Casimir inequalities for the spin-(1, ½, ½) Heisenberg bond-alternating diamond chain

Each cell n ∈ ℤ has spins aₙ, bₙ and cₙ of lengths 1, ½ and ½ (ħ = 1), and

H = Σₙ [4 (aₙ·bₙ + aₙ·cₙ) − 4 (bₙ·aₙ₊₁ + cₙ·aₙ₊₁) + bₙ·cₙ].

Bound the ground-state energy per cell, e, in exact rationals by adding angular momenta.

Bounds and percentage ranges are rounded outwards (lower ends down, upper ends up). The gap and percentages come from the printed bounds.

Averaged over n, let x = ⟨aₙ·bₙ + aₙ·cₙ⟩/2, y = ⟨bₙ·aₙ₊₁ + cₙ·aₙ₊₁⟩/2 and z = ⟨bₙ·cₙ⟩, so that e = 8x − 8y + z. A block here is two groups of spins, with one coupling inside each and one between them. The pairs in a group of total length A add up to [A(A + 1) − Σs(s + 1)]/2, and groups of lengths A ≥ B have a scalar product in [−B(A + 1), AB]. A block's lowest level, averaged over its images under the lattice's symmetries, is a linear inequality on the means, and a linear program combines these.

Single bonds give x ≥ −1, y ≤ 1/2 and z ≥ −3/4, so e ≥ −8 − 4 − 3/4 = −51/4 = −12.75.

Blocks of three spins:
- With b₁ + c₁ of length 0 or 1, a₁·(b₁ + c₁) + 2 b₁·c₁ is at least 0 − 3/2 = −3/2 or −2 + 1/2 = −3/2, so x + z ≥ −3/4 (the last optimum had −7/4).
Then e = 7x + (x + z) − 8y ≥ −7 − 3/4 − 4 = −47/4 = −11.75. An optimal point is x = −1, y = 1/2, z = 1/4. Such blocks of four, five or six gain nothing in x, y and z alone.

All two-group blocks of up to six among seven consecutive spins (ordered a₁, b₁, c₁, a₂, …), with 11 unknowns, stay at −47/4.

From above, take products of blocks in which two groups at full length are coupled to their least total spin. The projection theorem gives the moments, and a bond between blocks has their product. Periods of 1, 2 and 3 cells were searched.
- Single spins, repeated every two cells: point a₁, b₂, c₂ up and b₁, c₁, a₂ down. Then x = −1/2, y = 1/2 and z = 1/4, so e ≤ −31/4 = −7.75.
- Pairs: nothing lower was found.
- Up to five spins: nothing lower was found.

Numerically, weighted clusters of 11 spins certify e ≥ −9.799 (0.5 s for the best cluster tried), and a matrix-product state of bond dimension 32 certifies e ≤ −9.684 (1 s). The gap between the rational bounds −47/4 and −31/4 is 4.00, about 41% of |e| ≈ 9.684. By the numerical bounds, the rational lower bound's own error is 48 to 52% of that gap.

The matrix-product state has x = −0.84827, y = 0.39358 and z = 0.25000 (uncertified). Its excess over −47/4 is the sum of each inequality's slack times its multiplier:

inequality | slack | multiplier | product
x ≥ −1 | 0.15173 | 7 | 1.0621
x + z ≥ −3/4 | 0.15173 | 1 | 0.1517
y ≤ 1/2 | 0.10642 | 8 | 0.8514

These products, from the rounded means, add up to 2.0652.

With coupling J on the z bonds, e = 8x − 8y + Jz. Other blocks then matter too:
- With b₁ + c₁ of length 0 or 1, −a₂·(b₁ + c₁) + b₁·c₁ is at least 0 − 3/4 = −3/4 or −1 + 1/4 = −3/4, so −2y + z ≥ −3/4.

J | optimal x, y, z | e ≥
0 to 12 | −1, 1/2, 1/4 | −12 + (1/4)J
12 to 16 | 0, 0, −3/4 | −(3/4)J